Testing six moments of three qubits

X, Y, Z are Pauli matrices. Does any state have these means?
  (a) ⟨Z₁⟩ = 0.2, ⟨Z₃⟩ = 0.4, ⟨Y₁Y₂⟩ = −0.3, ⟨Z₂X₃⟩ = 0.9, ⟨X₁X₂X₃⟩ = −0.1, ⟨Y₁Y₂Z₃⟩ = 0.1
  (b) ⟨Z₁⟩ = −0.2, ⟨Z₃⟩ = 0, ⟨Y₁Y₂⟩ = −0.6, ⟨Z₂X₃⟩ = 0, ⟨X₁X₂X₃⟩ = −0.1, ⟨Y₁Y₂Z₃⟩ = 0.8
  (c) ⟨Z₁⟩ = −0.1, ⟨Z₃⟩ = −0.1, ⟨Y₁Y₂⟩ = 0.8, ⟨Z₂X₃⟩ = 0.4, ⟨X₁X₂X₃⟩ = −0.8, ⟨Y₁Y₂Z₃⟩ = 0.2
  (d) ⟨Z₁⟩ = 1, ⟨Z₃⟩ = −0.4, ⟨Y₁Y₂⟩ = 0.4, ⟨Z₂X₃⟩ = 0.2, ⟨X₁X₂X₃⟩ = 0.4, ⟨Y₁Y₂Z₃⟩ = −0.2

(a) For A = x₁·X₁X₂ + x₂·iY₁X₂ + x₃·Z₂ + x₄·X₃ + x₅·Z₂Z₃ with real x, every state has ⟨A†A⟩ = xᵀMx ≥ 0. Here Mᵢⱼ is the real part of ⟨Oᵢ†Oⱼ⟩, for the operators O in A:
  M₁₁ = 1; M₁₂ = −⟨Z₁⟩; M₁₃ = 0; M₁₄ = ⟨X₁X₂X₃⟩; M₁₅ = 0
  M₂₂ = 1; M₂₃ = −⟨Y₁Y₂⟩; M₂₄ = 0; M₂₅ = −⟨Y₁Y₂Z₃⟩
  M₃₃ = 1; M₃₄ = ⟨Z₂X₃⟩; M₃₅ = ⟨Z₃⟩
  M₄₄ = 1; M₄₅ = 0
  M₅₅ = 1
With the given numbers, M = [[1, −0.2, 0, −0.1, 0], [−0.2, 1, 0.3, 0, −0.1], [0, 0.3, 1, 0.9, 0.4], [−0.1, 0, 0.9, 1, 0], [0, −0.1, 0.4, 0, 1]]. No principal 2 × 2 minor is negative. Completing squares,
  10xᵀMx = (1/10)(10x₁ − 2x₂ − x₄)² + (1/10)(−x₂ + 4x₃ + 10x₅)² + (1/210)(17x₂ + 42x₃ + 45x₄)² + (1/1260)(−269x₂ + 18x₄)² − (1775/36)x₂².

The squared forms are independent, so a negative coefficient makes xᵀMx negative for some x, and no state has these means. For example, A = iY₁X₂ − 2Z₂ + 2X₃ + Z₂Z₃ demands 10 + 4⟨Y₁Y₂⟩ − 2⟨Y₁Y₂Z₃⟩ − 8⟨Z₂X₃⟩ − 4⟨Z₃⟩ ≥ 0, but 10 + 4·(−0.3) − 2·0.1 − 8·0.9 − 4·0.4 = −0.2.

(b) With the given numbers, M = [[1, 0.2, 0, −0.1, 0], [0.2, 1, 0.6, 0, −0.8], [0, 0.6, 1, 0, 0], [−0.1, 0, 0, 1, 0], [0, −0.8, 0, 0, 1]]. Completing squares,
  10xᵀMx = (2/5)(3x₂ + 5x₃)² + (2/5)(−4x₂ + 5x₅)² + (1/10)(−x₁ + 10x₄)² + (1/990)(99x₁ + 20x₂)² − (40/99)x₂².

No state has these means: A = X₁X₂ − 4iY₁X₂ + 2Z₂ − 3Z₂Z₃ demands 30 + 8⟨Z₁⟩ + 16⟨Y₁Y₂⟩ − 24⟨Y₁Y₂Z₃⟩ − 12⟨Z₃⟩ ≥ 0, but 30 + 8·(−0.2) + 16·(−0.6) − 24·0.8 = −0.4.

(c) With the given numbers, M = [[1, 0.1, 0, −0.8, 0], [0.1, 1, −0.8, 0, −0.2], [0, −0.8, 1, 0.4, −0.1], [−0.8, 0, 0.4, 1, 0], [0, −0.2, −0.1, 0, 1]]. Completing squares,
  10xᵀMx = (2/5)(−4x₁ + 2x₃ + 5x₄)² + (1/10)(−2x₂ − x₃ + 10x₅)² + (1/90)(18x₁ + 5x₂ + 16x₃)² + (1/44190)(−818x₂ + 491x₃)² − (5715/982)x₂².

No state has these means: A = X₁X₂ − iY₁X₂ − Z₂ + X₃ demands 4 + 2⟨Z₁⟩ + 2⟨X₁X₂X₃⟩ − 2⟨Y₁Y₂⟩ − 2⟨Z₂X₃⟩ ≥ 0, but 4 + 2·(−0.1) + 2·(−0.8) − 2·0.8 − 2·0.4 = −0.2.

(d) With the given numbers, M = [[1, −1, 0, 0.4, 0], [−1, 1, −0.4, 0, 0.2], [0, −0.4, 1, 0.2, −0.4], [0.4, 0, 0.2, 1, 0], [0, 0.2, −0.4, 0, 1]]. Completing squares,
  5xᵀMx = (1/5)(5x₁ − 5x₂ + 2x₄)² + (1/5)(x₂ − 2x₃ + 5x₅)² + (1/105)(−8x₂ + 21x₃ + 5x₄)² + (1/10920)(125x₂ + 208x₄)² − (233/104)x₂².

No state has these means: A = 2X₁X₂ + 2iY₁X₂ + Z₂ − X₃ demands 10 − 8⟨Z₁⟩ − 4⟨X₁X₂X₃⟩ − 4⟨Y₁Y₂⟩ − 2⟨Z₂X₃⟩ ≥ 0, but 10 − 8 − 4·0.4 − 4·0.4 − 2·0.2 = −1.6.